The best order of 7 unequal screened charges in a linear harmonic trap

7 classical particles move on the x axis: 3 of kind A (charge q = 1, trap energy 0.5x²), 2 of kind B (charge q = 2, trap energy x²), 1 of kind C (charge q = 2, trap energy 1.5x²) and 1 of kind D (charge q = 4, trap energy 2x²). A pair at distance r adds qq′ exp(−r)/r. Find the order in the ground state, and enclose its energy E₀.

Bounds, including the cost of other orders, are rounded outwards (lower ones down, upper ones up), and the closest rival's energy down and its slack up. Percentages come from the printed bounds.

Clusters first. Write each trap energy as kx²/2. The k total 14, so Lagrange's identity bounds the trap energy below by Σ_pairs kk′r²/28, and each pair can be minimized alone.
pair | number | energy | best r | minimum
AA | 3 | (1/28)r² + exp(−r)/r | 1.846 | 0.2072
AB | 6 | (1/14)r² + 2 exp(−r)/r | 1.846 | 0.4144
AC | 3 | (3/28)r² + 2 exp(−r)/r | 1.673 | 0.5243
AD | 3 | (1/7)r² + 4 exp(−r)/r | 1.846 | 0.8289
BB | 1 | (1/7)r² + 4 exp(−r)/r | 1.846 | 0.8289
BC | 2 | (3/14)r² + 4 exp(−r)/r | 1.673 | 1.0485
BD | 2 | (2/7)r² + 8 exp(−r)/r | 1.846 | 1.6578
CD | 1 | (3/7)r² + 8 exp(−r)/r | 1.673 | 2.0970
So E₀ ≥ 15.50. The sum of a triple's three such pair energies has the minimum (certified as below) AAA 0.793 (×1), ABA 1.248 (×6), ACA 1.415 (×3), ADA 2.107 (×3), ABB 2.039 (×3), ACB 2.277 (×6), ADB 3.354 (×6), ACD 3.951 (×3), BCB 3.455 (×1), BDB 4.992 (×1), BCD 5.719 (×2). Each pair lies in 5 triples, and dividing the total by 5 gives E₀ ≥ 18.09. The 35 clusters of 4, divided by 10, give 20.77. The 21 clusters of 5, divided by 10, give 22.97.

In a fixed order each pair energy is convex in x′ − x, so it lies above its tangent at trial positions, a constant force qq′ e⁻ʳ(1 + r)/r². The particles then decouple. With G the net force on one from the others, minimizing kx²/2 − Gx gives E ≥ E_trial − Σ (kx − G)²/(2k) for that whole order. Take AABCDBA at −2.63, −1.94, −1.21, −0.4, 0.58, 1.66, 2.54. For each later particle, a row gives the distance, the pair energy and the force on that particle.
A₁ | 0.69, 0.7269, 1.7804 | 1.42, 0.3404, 0.5802 | 2.23, 0.0964, 0.1397 | 3.21, 0.0503, 0.066 | 4.29, 0.0064, 0.0079 | 5.17, 0.0011, 0.0013
A₂ | 0.73, 1.3203, 3.1289 | 1.54, 0.2784, 0.4592 | 2.52, 0.1277, 0.1784 | 3.6, 0.0152, 0.0194 | 4.48, 0.0025, 0.0031
B₃ | 0.81, 2.1968, 4.909 | 1.79, 0.7462, 1.1631 | 2.87, 0.079, 0.1066 | 3.75, 0.0125, 0.0159
C₄ | 0.98, 3.0638, 6.1901 | 2.06, 0.2475, 0.3676 | 2.94, 0.036, 0.0482
D₅ | 1.08, 2.5155, 4.8447 | 1.96, 0.2875, 0.4341
B₆ | 0.88, 0.9427, 2.0139
particle | G | kx | slack
A₁ | −2.5755 | −2.63 | 0.00149
A₂ | −2.0086 | −1.94 | 0.00235
B₃ | −2.4855 | −2.42 | 0.00107
C₄ | −1.098 | −1.2 | 0.00173
D₅ | 2.3188 | 2.32 | 1.80×10⁻⁷
B₆ | 3.3323 | 3.32 | 3.78×10⁻⁵
A₇ | 2.5165 | 2.54 | 0.000276
The rows' pair energies sum to 1.2215 + 1.7441 + 3.0345 + 3.3473 + 2.803 + 0.9427, and the trap adds 13.6986. The minimum for AABCDBA is therefore in [26.7847, 26.7918].

trial for AABCDBA | lower | upper | gap/E₀
equal spacing 0.9 from −2.9, matched to the equilibrium | 20.9 | 27.7 | 25%
equilibrium rounded to 0.1 | 26.27 | 26.84 | 2.1%
equilibrium rounded to 0.01 | 26.7847 | 26.7918 | 0.027%
equilibrium rounded to 0.001 | 26.79113 | 26.79130 | 0.00063%
Measured from the final upper bound, the cluster bounds leave 42%, 32%, 22% and 14%.

The closest rival, AADCBBA, taken at −2.56, −1.86, −0.9, 0.09, 0.87, 1.72, 2.58, has the unbalanced forces −0.004, 0.016, −0.002, −0.174, 0.206, −0.08, 0.027, so it can't go below its energy less its slack, 26.8723 − 0.0178 = 26.8545. Certifying all 210 orders (up to reflection) at their equilibria, in interval arithmetic, took 0.3 s. The table has the lowest 14 and the highest two.
rank | order | spacings | E, at least
1 | AABCDBA | 0.68, 0.73, 0.81, 0.98, 1.08, 0.88 | 26.79129
2 | AADCBBA | 0.70, 0.96, 0.99, 0.79, 0.85, 0.86 | 26.8715
3 | AABDCBA | 0.68, 0.73, 1.02, 0.98, 0.87, 0.88 | 26.902
4 | ABACDBA | 0.86, 0.68, 0.65, 0.97, 1.08, 0.88 | 26.989
5 | ABADCBA | 0.86, 0.69, 0.84, 0.98, 0.87, 0.88 | 27.064
6 | AABCDAB | 0.68, 0.73, 0.81, 0.98, 0.89, 0.77 | 27.111
7 | AAADCBB | 0.67, 0.58, 0.87, 0.98, 0.82, 0.93 | 27.141
8 | AADBCBA | 0.70, 0.95, 0.98, 0.77, 0.86, 0.87 | 27.217
9 | AACDBBA | 0.70, 0.76, 0.99, 0.99, 0.85, 0.86 | 27.228
10 | AADCBAB | 0.70, 0.96, 0.99, 0.78, 0.67, 0.75 | 27.240
11 | AABDCAB | 0.68, 0.73, 1.02, 0.97, 0.70, 0.76 | 27.253
12 | AAACDBB | 0.67, 0.57, 0.68, 0.97, 1.03, 0.94 | 27.282
13 | ABCADBA | 0.87, 0.86, 0.62, 0.80, 1.07, 0.87 | 27.298
14 | AABBCDA | 0.68, 0.72, 0.79, 0.77, 1.01, 1.13 | 27.306
209 | CBBAAAD | 0.82, 0.75, 0.58, 0.45, 0.47, 0.83 | 31.56
210 | CBAAABD | 0.81, 0.59, 0.45, 0.45, 0.59, 1.01 | 31.71
The first equilibrium's energy is at most 26.79130. So 26.79129 ≤ E₀ ≤ 26.79130, and the ground state is AABCDBA. Any inequivalent order costs at least 0.080 more, about 0.30% of E₀.